Bound states of a network with seven attractive vertices and one lead

The wires are AB, AC, AD, BD, CE, CG, EF, EG, FG, FI, GH, HJ of length 1. A half-infinite lead starts at C. A continuous ψ has the energy ∫ψ′² + Σαψ(vertex)², with α = −2 at C, H and J; α = −1 at B, D, E and G; α = 0 at A, F and I. Count the levels λ = −κ² below the continuum, and bound them.

Bounds on λ and κ are rounded outwards (lower ones down, upper ones up), and for the supersolution κ coth κℓ is rounded down and κ/sinh κℓ up. Percentages and factors come from the printed bounds, and are rounded up.

For given vertex values, named after the vertices, the least energy is approached with ψ linear on the wires and nearly constant on the leads:

3A² + B² + C² + D² + 2E² + 3F² + 3G² + I² − J² − 2AB − 2AC − 2AD − 2BD − 2CE − 2CG − 2EF − 2EG − 2FG − 2FI − 2GH − 2HJ
= (I − F)² − (J + H)² + (H − G)² + (B − A − D)² + 2(A − C/2 − D)² − 2(D + C/2)² + (C − E − G)² + (E − F − 2G)² + (F − 3G)² − 12G².

With three negative squares, there are exactly three negative levels.

Cutting every wire at its midpoint lowers all levels, and forcing ψ = 0 at a vertex's neighbours raises the lowest. Either way, each attractive vertex is left at the centre of a star, whose κ solves one equation.

vertex | cut star | pinned star
B, D | κ[2 tanh(κ/2)] = 1, κ ≤ 1.044 | unbound: Σ1/ℓ = 2 ≥ 1
C | κ[1 + 3 tanh(κ/2)] = 2, κ ≤ 0.889 | unbound: Σ1/ℓ = 3 ≥ 2
E | κ[3 tanh(κ/2)] = 1, κ ≤ 0.84 | unbound: Σ1/ℓ = 3 ≥ 1
G | κ[4 tanh(κ/2)] = 1, κ ≤ 0.723 | unbound: Σ1/ℓ = 4 ≥ 1
H | κ[2 tanh(κ/2)] = 2, κ ≤ 1.544 | unbound: Σ1/ℓ = 2 ≥ 2
J | κ[tanh(κ/2)] = 2, κ ≤ 2.4 | κ[coth(κ)] = 2, κ ≥ 1.91

So −5.76 ≤ λ₁ ≤ −3.64.

For given vertex values, the least energy plus κ²∫ψ² is a quadratic form. Its matrix Q has the diagonal α + κ×(leads) + Σκ coth κℓ and the off-diagonals −κ/sinh κℓ. At κ = 2.07, (κ coth κℓ, κ/sinh κℓ) is (2.136, 0.531) for ℓ = 1. Rounded down and applied to (1, 1, 1, 1, 1, 1, 1, 5, 1, 20), Q gives

A: 6.408×1 − 0.531×(1 + 1 + 1) = 4.815
B: 3.272×1 − 0.531×(1 + 1) = 2.21
C: 6.478×1 − 0.531×(1 + 1 + 1) = 4.885
D: 3.272×1 − 0.531×(1 + 1) = 2.21
E: 5.408×1 − 0.531×(1 + 1 + 1) = 3.815
F: 6.408×1 − 0.531×(1 + 1 + 1) = 4.815
G: 7.544×1 − 0.531×(1 + 1 + 1 + 5) = 3.296
H: 2.272×5 − 0.531×(1 + 20) = 0.209
I: 2.136×1 − 0.531×1 = 1.605
J: 0.136×20 − 0.531×5 = 0.065

Such a positive vector with no negative row (a supersolution) makes Q positive semidefinite, so λ₁ ≥ −4.2849. In general Q has one negative pivot for each level below −κ². Take the pivots from A to J.

At κ = 2.061 they are 6.39, 3.21, 6.40, 3.11, 5.34, 6.33, 7.35, 2.22, 2.08, 0.00067, and at 2.06 the negative one is J's −0.00047, so −4.2478 ≤ λ₁ ≤ −4.2436.
At κ = 0.816 they are 3.64, 1.20, 2.19, 0.083, 1.90, 3.21, 0.848, −0.524, 1.17, 0.142, and at 0.815 the negative ones are H's −0.64 and J's −0.060, so −0.6659 ≤ λ₂ ≤ −0.6642.
At κ = 0.573 they are 3.32, 0.944, 1.55, −0.873, 1.91, 2.85, 1.11, −0.593, 0.887, 0.011, and at 0.572 the negative ones are D's −0.88, H's −0.60 and J's −0.0039, so −0.3284 ≤ λ₃ ≤ −0.3271.

Against those upper bounds, κ² of the deepest cut stars overstates the binding energies by at most 36%, a factor of 3.6 and a factor of 3.4, and the supersolution, with κ set just above the numerical ground state's, overstates the first by at most 0.98%.

With R the inverse of the zero-energy form's matrix, changing one α by −1/Rᵥᵥ makes that form singular, and a level passes through zero.

vertex | α | Rᵥᵥ | the count becomes
A | 0 | 0 | 3 for every α
B | −1 | −1/2 | 2 for α ≥ 1
C | −2 | 0 | 3 for every α
D | −1 | −1/2 | 2 for α ≥ 1
E | −1 | −1/12 | 2 for α ≥ 11
F | 0 | 1/4 | 4 for α < −4
G | −1 | −1/12 | 2 for α ≥ 11
H | −2 | 11/12 | 4 for α < −34/11 ≈ −3.09
I | 0 | 5/4 | 4 for α < −4/5
J | −2 | −1/12 | 2 for α ≥ 10